Bound states of a tree with seven attractive vertices and one lead

The wires are AB, BE, FH, HJ, JK of length 1; AC, BD, CF, DG, HI of length 2. A half-infinite lead starts at I. A continuous ψ has the energy ∫ψ′² + Σαψ(vertex)², with α = −3 at C, G, H and J; α = −2 at A, B and D; α = 0 at E and K; α = 2 at F and I. Count the levels λ = −κ² below the continuum, and bound them.

Bounds on λ and κ are rounded outwards (lower ones down, upper ones up), and for the supersolution κ coth κℓ is rounded down and κ/sinh κℓ up. Percentages and factors come from the printed bounds, and are rounded up.

For given vertex values, named after the vertices, the least energy is approached with ψ linear on the wires and nearly constant on the leads:

−A²/2 + B²/2 − 2C² − D² + E² + 7F²/2 − 5G²/2 − H²/2 + 5I²/2 − J² + K² − 2AB − AC − BD − 2BE − CF − DG − 2FH − HI − 2HJ − 2JK
= (E − B)² − (5/2)(G + D/5)² − (9/10)(D + 5B/9)² − (2/9)(B + 9A/2)² + 4(A − C/8)² − (33/16)(C + 8F/33)² + (239/66)(F − 66H/239)² + (5/2)(I − H/5)² − (1047/1195)(H + 1195J/1047)² + (148/1047)(J − 1047K/148)² − (899/148)K².

With six negative squares, there are exactly six negative levels.

Cutting every wire at its midpoint lowers all levels, and forcing ψ = 0 at a vertex's neighbours raises the lowest. Either way, each attractive vertex is left at the centre of a star, whose κ solves one equation.

vertex | cut star | pinned star
A | κ[tanh(κ/2) + tanh(κ)] = 2, κ ≤ 1.362 | κ[coth(κ) + coth(2κ)] = 2, κ ≥ 0.742
B | κ[2 tanh(κ/2) + tanh(κ)] = 2, κ ≤ 1.107 | unbound: Σ1/ℓ = 5/2 ≥ 2
C | κ[2 tanh(κ)] = 3, κ ≤ 1.622 | κ[2 coth(2κ)] = 3, κ ≥ 1.49
D | κ[2 tanh(κ)] = 2, κ ≤ 1.2 | κ[2 coth(2κ)] = 2, κ ≥ 0.957
G | κ[tanh(κ)] = 3, κ ≤ 3.015 | κ[coth(2κ)] = 3, κ ≥ 2.99
H | κ[2 tanh(κ/2) + tanh(κ)] = 3, κ ≤ 1.421 | κ[2 coth(κ) + coth(2κ)] = 3, κ ≥ 0.631
J | κ[2 tanh(κ/2)] = 3, κ ≤ 1.981 | κ[2 coth(κ)] = 3, κ ≥ 1.28

So −9.10 ≤ λ₁ ≤ −8.94.

For given vertex values, the least energy plus κ²∫ψ² is a quadratic form. Its matrix Q has the diagonal α + κ×(leads) + Σκ coth κℓ and the off-diagonals −κ/sinh κℓ. At κ = 3.01, (κ coth κℓ, κ/sinh κℓ) is (3.024, 0.298) for ℓ = 1; (3.010, 0.015) for ℓ = 2. Rounded down and applied to (1, 1, 1, 1, 1, 1, 20, 1, 1, 1, 1), Q gives

A: 4.034×1 − 0.298×1 − 0.015×1 = 3.721
B: 7.058×1 − 0.298×(1 + 1) − 0.015×1 = 6.447
C: 3.020×1 − 0.015×(1 + 1) = 2.99
D: 4.020×1 − 0.015×(1 + 20) = 3.705
E: 3.024×1 − 0.298×1 = 2.726
F: 8.034×1 − 0.015×1 − 0.298×1 = 7.721
G: 0.010×20 − 0.015×1 = 0.185
H: 6.058×1 − 0.298×(1 + 1) − 0.015×1 = 5.447
I: 8.020×1 − 0.015×1 = 8.005
J: 3.048×1 − 0.298×(1 + 1) = 2.452
K: 3.024×1 − 0.298×1 = 2.726

Such a positive vector with no negative row (a supersolution) makes Q positive semidefinite, so λ₁ ≥ −9.0601. In general Q has one negative pivot for each level below −κ². Take the pivots from A to K.

At κ = 3.001 they are 4.02, 7.01, 3.00, 4.00, 3.00, 8.02, 0.00098, 6.02, 8.00, 3.02, 2.99, and at 3 the negative one is G's −1.8×10⁻⁵, so −9.0061 ≤ λ₁ ≤ −9.0000.
At κ = 1.608 they are 1.36, 2.77, 0.213, 1.22, 1.58, 5.28, −1.40, 2.01, 5.21, 0.261, 0.015, and at 1.607 the negative ones are G's −1.4 and K's −0.0013, so −2.5857 ≤ λ₂ ≤ −2.5824.
At κ = 1.507 they are 1.18, 2.42, 0.0066, 1.02, 1.36, 1.60, −1.51, 1.53, 5.01, 0.0020, −244, and at 1.506 the negative ones are F's −0.23, G's −1.5 and K's −0.81, so −2.2711 ≤ λ₃ ≤ −2.2680.
At κ = 1.1 they are 0.501, 0.523, −1.18, 0.169, −0.058, 5.23, 0.374, 0.621, 4.13, −1.37, 1.87, and at 1.099 the negative ones are C's −1.2, E's −0.086, G's −0.29 and J's −1.1, so −1.2100 ≤ λ₄ ≤ −1.2078.
At κ = 0.901 they are 0.208, −2.22, −0.802, −0.016, 5.28, 4.35, 0.043, 0.200, 3.39, −4.85, 1.42, and at 0.9 the negative ones are B's −2.2, C's −0.80, D's −0.019, G's −0.047 and J's −2.8, so −0.8119 ≤ λ₅ ≤ −0.8100.
At κ = 0.457 they are −0.299, 3.89, −1.61, −0.769, 0.912, 3.81, −2.12, −0.475, 3.49, 0.875, 0.0020, and at 0.456 the negative ones are A's −0.30, C's −1.6, D's −0.77, G's −2.1, H's −0.48 and K's −0.0041, so −0.20885 ≤ λ₆ ≤ −0.20793.

Against those upper bounds, κ² of the deepest cut stars overstates the binding energies by at most 1.1%, 52%, 17%, 68%, a factor of 2.3 and a factor of 7.0, and the supersolution, with κ set just above the numerical ground state's, overstates the first by at most 0.67%.